Ground state of a quantum graph with one independent loop and six Dirichlet ends

The wires are AB, BE, EF, FG, FH, HI, IJ, IL, KM, DO, EO, GO, GO of length 1; AD, BC, DH, HK, AO, KO of length 2. On each, the Hamiltonian is −d²/dx². At an end marked O, ψ = 0. At the vertices A to M, ψ is continuous and its outgoing slopes add up to zero. Bound the lowest level λ₁.

Bounds are rounded outwards (lower ones down, upper ones up), and the tabulated energies are rounded up. Gaps come from the printed bounds.

The total length is 25, and cutting BC, HI, IJ, IL or KM would isolate a part from O, so rearrangement onto an interval with one free end gives λ₁ ≥ π²/2500 ≥ 0.00394.

The torsion function w solves −w″ = 1. Its vertex values, named after the vertices, obey Σ(own − neighbour's)/ℓ = Σℓ/2, summed over a vertex's wires, of lengths ℓ:

4A − 2B − D = 5
−2A + 5B − C − 2E = 4
−B + C = 2
−A + 4D − H = 5
−2B + 6E − 2F = 3
−2E + 6F − 2G − 2H = 3
−2F + 6G = 3
−D − 2F + 6H − 2I − K = 6
−2H + 6I − 2J − 2L = 3
−2I + 2J = 1
−H + 4K − 2M = 5
−2I + 2L = 1
−2K + 2M = 1

So (A, B, C, D, E, F, G, H, I, J, K, L, M) = (1838, 2124, 2752, 1534, 1468, 1809, 760, 2728, 3513, 3670, 2306, 3670, 2463)/314.

wire | ℓ | w, with x from the first end | maximum | ∫w | ∫w²
AB | 1 | 919/157 + 443x/314 − x²/2 | 6.764 at B | 6.39 | 40.93
AD | 2 | 919/157 + 81x/157 − x²/2 | 5.987 at x = 81/157 | 11.41 | 65.24
BC | 2 | 1062/157 + 2x − x²/2 | 8.764 at C | 16.20 | 131.86
BE | 1 | 1062/157 − 499x/314 − x²/2 | 6.764 at B | 5.80 | 34.04
DH | 2 | 767/157 + 911x/314 − x²/2 | 8.688 at H | 14.24 | 103.84
EF | 1 | 734/157 + 249x/157 − x²/2 | 5.761 at F | 5.30 | 28.21
FG | 1 | 1809/314 − 446x/157 − x²/2 | 5.761 at F | 4.17 | 18.35
FH | 1 | 1809/314 + 538x/157 − x²/2 | 8.688 at H | 7.31 | 54.12
HI | 1 | 1364/157 + 3x − x²/2 | 11.19 at I | 10.02 | 100.95
HK | 2 | 1364/157 + 103x/314 − x²/2 | 8.742 at x = 103/314 | 16.70 | 139.77
IJ | 1 | 3513/314 + x − x²/2 | 11.688 at J | 11.52 | 132.76
IL | 1 | 3513/314 + x − x²/2 | 11.688 at L | 11.52 | 132.76
KM | 1 | 1153/157 + x − x²/2 | 7.844 at M | 7.68 | 58.96
AO | 2 | 919/157 − 605x/314 − x²/2 | 5.854 at A | 6.52 | 27.01
DO | 1 | 767/157 − 1377x/314 − x²/2 | 4.885 at D | 2.53 | 8.37
EO | 1 | 734/157 − 1311x/314 − x²/2 | 4.675 at E | 2.42 | 7.68
GO | 1 | 380/157 − 603x/314 − x²/2 | 2.420 at G | 1.29 | 2.16
GO | 1 | 380/157 − 603x/314 − x²/2 | 2.420 at G | 1.29 | 2.16
KO | 2 | 1153/157 − 839x/314 − x²/2 | 7.344 at K | 8.01 | 41.12

For a positive function, the least value of −w″/w is a lower bound (Barta), so λ₁ ≥ 1/max w ≥ 0.08555. As a trial state, w gives λ₁ ≤ ∫w/∫w² ≈ 150.32/1130.3, at most 0.1330.

Grounding one more vertex (ψ = 0 there) gives a lowest level of at most λ₂. The new torsion function peaks at 10.63 for A, 10.49 for B, 11.19 for C, 475/49 for D, 10.10 for E, 8.046 for F, 10.89 for G, 7.088 for H, 7.759 for I, 8.080 for J, 9.061 for K, 8.080 for L and 10.15 for M. With H grounded it has A = 749/171, B = 290/57, C = 404/57, D = 401/171, E = 478/171, F = 205/114, G = 188/171, I = 5/2, J = 3, K = 3, L = 3, M = 7/2 and peaks at C, so Barta gives λ₂ ≥ 0.141.

The energy of w is 150.32/1130.3 ≈ 0.1330, and its variance is 25/1130.3 − 0.1330² ≈ 0.00443. Temple's bound is 0.1330 − 0.00443/(0.141 − 0.1330), which leaves nothing. Each further step solves −v″ = w and replaces w by v. The table gives its energy and variance, and Temple's bound both with λ₂ ≥ 0.141 and with λ₂ ≥ 0.228, which an exact count of levels proves.

step | upper | variance | lower, with 0.141 | with 0.228 | smaller gap/upper | time so far
1 | 0.1330 | 0.00443 | no bound | 0.0863 | 35% | <1 ms
2 | 0.1273 | 0.0001783 | 0.1142 | 0.1255 | 1.4% | 3 ms
3 | 0.12638 | 3.76×10⁻⁵ | 0.12380 | 0.12600 | 0.30% | 6 ms
4 | 0.126136 | 1.04×10⁻⁵ | 0.12543 | 0.12603 | 0.084% | 9 ms